Building Bazley's bound for ¹A₁, ³A₁ and ³B₂ in BeHe₂⁶⁺ (equilateral triangle, R = 0.6 bohr)

Two electrons move in the continuum around fixed nuclei: Be, He(1) and He(2) form an equilateral triangle of side R, where R = 0.6. In atomic units Ĥ = h₁ + h₂ + 1/r₁₂, with h = −∇²/2 − 4/r_Be − 2/r_He(1) − 2/r_He(2). Energies omit the nuclear repulsion, 4/0.6 + 2·8/0.6 ≈ 33.333. The point group is C2v, with Be at (0, 0, 0.26), He(1) at (0, 0.30, −0.26) and He(2) at (0, −0.30, −0.26). In each of the sectors ¹A₁ (totally symmetric), ³A₁ and ³B₂ (transforming like y), the levels are E₀ ≤ E₁ ≤ …, with each multiplet counted once. Which configurations carry the lower bound on E₀?

Bounds are rounded outwards (lower ones down, upper ones up). Gaps and percentages come from the printed numbers.

The states of h below −1.51 are counted by the eigenvalues above 1 of its Birman–Schwinger kernel. Expanding that in 1950 Sturmians, with a bound on the rest, shows that eigenvalue number 31 is at most 0.94, so there are only 30: 13×a₁ + 7×b₂ + 7×b₁ + 3×a₂. Gaussian orbitals |i⟩ approximate those, and 4×a₁ + 2×b₂ + a₂ + 2×b₁ more, marked °, allow for correlation. Bounds on their residuals prove h ≥ Σ eᵢ|i⟩⟨i| − 1.51(1 − P), where P projects on all 39. These are the main ones used below, with their radius about the centre of charge, their mean inverse distance from each kind of centre (which shows where they sit) and their e:

orbital | √⟨r²⟩ | ⟨1/r_Be⟩ | ⟨1/r_He(1)⟩ | e
1a₁ | 0.437 | 3.81 | 1.99 | −15.126
2a₁ | 0.669 | 2.15 | 2.06 | −8.714
1b₂ | 0.765 | 1.51 | 1.86 | −7.428
3a₁ | 1.2 | 1.28 | 0.97 | −5.298
4a₁ | 1.5 | 0.94 | 0.97 | −3.789
2b₂ | 1.3 | 0.98 | 1.00 | −3.779
5a₁ | 1.6 | 0.88 | 0.84 | −3.554
3b₂ | 1.8 | 0.74 | 0.80 | −3.319
7a₁ | 2.4 | 0.65 | 0.55 | −2.679
8a₁ | 2.8 | 0.52 | 0.53 | −2.093
7b₂ | 3.2 | 0.43 | 0.46 | −1.893
13a₁ | 3.9 | 0.39 | 0.35 | −1.612
9b₂° | 1.5 | 1.64 | 1.83 | −0.275
16a₁° | 1.3 | 2.80 | 1.73 | −0.118
17a₁° | 1.5 | 3.31 | 1.25 | 0.306

Without repulsion a configuration has its bare energy, the sum of its e. A state with an electron outside P is only known to lie above −15.126 − 1.51 = −16.636, a ceiling on every bound from these orbitals. Bazley's projection restores part of the repulsion: by Cauchy–Schwarz, 1/r₁₂ is at least the operator that is (Q r₁₂ Q)⁻¹ on a set Q of configurations and 0 elsewhere, so that replacement lowers every level. A bound is set either by an eigenvalue of the matrix inside Q or by something left outside. Q starts from the lowest configuration. Each later step adds the lowest one outside if that holds the bound down, and otherwise the one that gains most at that step. The first few give a certificate: with their bare energies D on a diagonal and a rounded matrix M ≥ Q r₁₂ Q, completing squares in D + M⁻¹ − x leaves as many negative ones as there are eigenvalues below x. That is done with the exact M⁻¹ and shown rounded, without terms under 0.0005, and rounding M and x can leave it a little below the table's row for the same configurations. The conclusions use each table's last row, and not these short certificates.

¹A₁ has 17·18/2 (a₁⊗a₁) + 9·10/2 (b₂⊗b₂) + 9·10/2 (b₁⊗b₁) + 4·5/2 (a₂⊗a₂) = 253 configurations. From above, 256 correlated Gaussians give −27.8864, which leaves 2.3656 to recover from bare (1a₁)².

added to Q | its bare energy | bound set by | E₀ ≥ | recovered
(1a₁)² | −15.126 − 15.126 = −30.252 | Q's matrix | −28.390 | 78.7%
1a₁ 3a₁ | −15.126 − 5.298 = −20.424 | Q's matrix | −28.337 | 81.0%
1a₁ 17a₁° | −15.126 + 0.306 = −14.820 | Q's matrix | −28.304 | 82.3%
1a₁ 2a₁ | −15.126 − 8.714 = −23.840 | Q's matrix | −28.276 | 83.5%
(2a₁)² | −8.714 − 8.714 = −17.428 | Q's matrix | −28.250 | 84.6%
1a₁ 7a₁ | −15.126 − 2.679 = −17.805 | Q's matrix | −28.226 | 85.6%
1a₁ 13a₁ | −15.126 − 1.612 = −16.738 | Q's matrix | −28.198 | 86.8%
all 253 |  | Q's matrix | −28.046 | 93.3%

For the first three, with x = −28.309:

rows of M | rows of M⁻¹, to four decimals | diagonal of D + M⁻¹ − x
0.538  −0.138  −0.082 | 1.9542  0.2628  0.1844 | 0.0112
−0.138  1.147  −0.172 | 0.2628  0.9278  0.1626 | 8.8128
−0.082  −0.172  1.114 | 0.1844  0.1626  0.9363 | 14.4253

The quadratic form is about 14.425(v₃ + 0.013v₁ + 0.011v₂)² + 8.811(v₂ + 0.030v₁)² + 0.0012v₁². Outside Q nothing is below 1a₁ 2a₁ at −23.840, so E₀ ≥ −28.309, against the table's −28.304.

³A₁ has 17·16/2 (a₁⊗a₁) + 9·8/2 (b₂⊗b₂) + 9·8/2 (b₁⊗b₁) + 4·3/2 (a₂⊗a₂) = 214 configurations. From above, 256 correlated Gaussians give −22.4911, which leaves 1.3489 to recover from bare 1a₁ 2a₁.

added to Q | its bare energy | bound set by | E₀ ≥ | recovered
1a₁ 2a₁ | −15.126 − 8.714 = −23.840 | Q's matrix | −22.654 | 87.9%
2a₁ 3a₁ | −8.714 − 5.298 = −14.012 | Q's matrix | −22.636 | 89.3%
1a₁ 4a₁ | −15.126 − 3.789 = −18.915 | Q's matrix | −22.622 | 90.3%
1a₁ 16a₁° | −15.126 − 0.118 = −15.244 | Q's matrix | −22.612 | 91.0%
1a₁ 8a₁ | −15.126 − 2.093 = −17.219 | Q's matrix | −22.606 | 91.5%
1a₁ 5a₁ | −15.126 − 3.554 = −18.680 | Q's matrix | −22.600 | 91.9%
2a₁ 17a₁° | −8.714 + 0.306 = −8.408 | Q's matrix | −22.593 | 92.4%
all 214 |  | Q's matrix | −22.519 | 97.9%

For the first three, with x = −22.624:

rows of M | rows of M⁻¹, to four decimals | diagonal of D + M⁻¹ − x
0.844  −0.136  −0.135 | 1.2210  0.1186  0.1070 | 0.0050
−0.136  1.352  0.054 | 0.1186  0.7522  −0.0166 | 9.3642
−0.135  0.054  1.481 | 0.1070  −0.0166  0.6856 | 4.3946

The quadratic form is about 9.364(v₂ + 0.013v₁ − 0.002v₃)² + 4.395(v₃ + 0.024v₁)² + 0.0009v₁². Outside Q nothing is below 1a₁ 3a₁ at −20.424, so E₀ ≥ −22.624, against the table's −22.622.

³B₂ has 17·9 (a₁⊗b₂) + 9·4 (b₁⊗a₂) = 189 configurations. From above, 256 correlated Gaussians give −21.2680, which leaves 1.2860 to recover from bare 1a₁ 1b₂.

added to Q | its bare energy | bound set by | E₀ ≥ | recovered
1a₁ 1b₂ | −15.126 − 7.428 = −22.554 | Q's matrix | −21.426 | 87.7%
1a₁ 3b₂ | −15.126 − 3.319 = −18.445 | Q's matrix | −21.404 | 89.4%
1b₂ 3a₁ | −7.428 − 5.298 = −12.726 | Q's matrix | −21.387 | 90.7%
1a₁ 9b₂° | −15.126 − 0.275 = −15.401 | Q's matrix | −21.373 | 91.8%
1a₁ 7b₂ | −15.126 − 1.893 = −17.019 | Q's matrix | −21.358 | 93.0%
1b₂ 17a₁° | −7.428 + 0.306 = −7.122 | Q's matrix | −21.353 | 93.4%
1b₂ 7a₁ | −7.428 − 2.679 = −10.107 | Q's matrix | −21.349 | 93.7%
all 189 |  | Q's matrix | −21.294 | 98.0%

For the first three, with x = −21.39:

rows of M | rows of M⁻¹, to four decimals | diagonal of D + M⁻¹ − x
0.888  −0.190  −0.144 | 1.1707  0.1225  0.1132 | 0.0067
−0.190  1.762  0.058 | 0.1225  0.5811  −0.0113 | 3.5261
−0.144  0.058  1.426 | 0.1132  −0.0113  0.7132 | 9.3772

The quadratic form is about 9.377(v₃ + 0.012v₁ − 0.001v₂)² + 3.526(v₂ + 0.035v₁)² + 0.0011v₁². Outside Q nothing is below 1a₁ 2b₂ at −18.905, so E₀ ≥ −21.39, against the table's −21.387.

Taking out of the full Q every configuration with an orbital of one symmetry lowers the bounds by:

orbitals | ¹A₁ | ³A₁ | ³B₂
a₁ | 2.206 (to bare (1a₁)²) | 1.321 (to bare 1a₁ 2a₁) | 1.260 (to bare 1a₁ 1b₂)
b₂ | 0.041 | 0.010 | 1.260 (to bare 1a₁ 1b₂)
b₁ | 0.033 | 0.007 | 0.007
a₂ | 0.002 | under 0.001 | 0.007

The full bounds took 20 s. In the vector that attains each (uncertified), the slack comes from the projected repulsion and from replacing h by e. Those two parts reach from the unrounded bound up to that vector's own true energy, and so need not add up to the gap to the Gaussians' upper bound. That gap is also given relative to the ionization energy (the ion's ground energy, from a separate trial function, less this level's upper bound: −15.122 + 27.886 = 12.764 for ¹A₁, −15.122 + 22.491 = 7.369 for ³A₁, −15.122 + 21.268 = 6.146 for ³B₂).

sector | leading weights | true − projected repulsion | ⟨h₁ + h₂⟩ − bare | gap
¹A₁ | (1a₁)² 0.993, 1a₁ 2a₁ 0.0026, 1a₁ 3a₁ 0.0018 | 2.2964 − 2.1354 = 0.1610 | 0.0121 | 0.1596 (1.3%)
³A₁ | 1a₁ 2a₁ 0.996, 1a₁ 4a₁ 0.0012 | 1.3174 − 1.2970 = 0.0204 | 0.0103 | 0.0279 (0.38%)
³B₂ | 1a₁ 1b₂ 0.995, 1a₁ 3b₂ 0.0029, 1a₁ 9b₂° 0.00066 | 1.2521 − 1.2327 = 0.0194 | 0.0089 | 0.0260 (0.42%)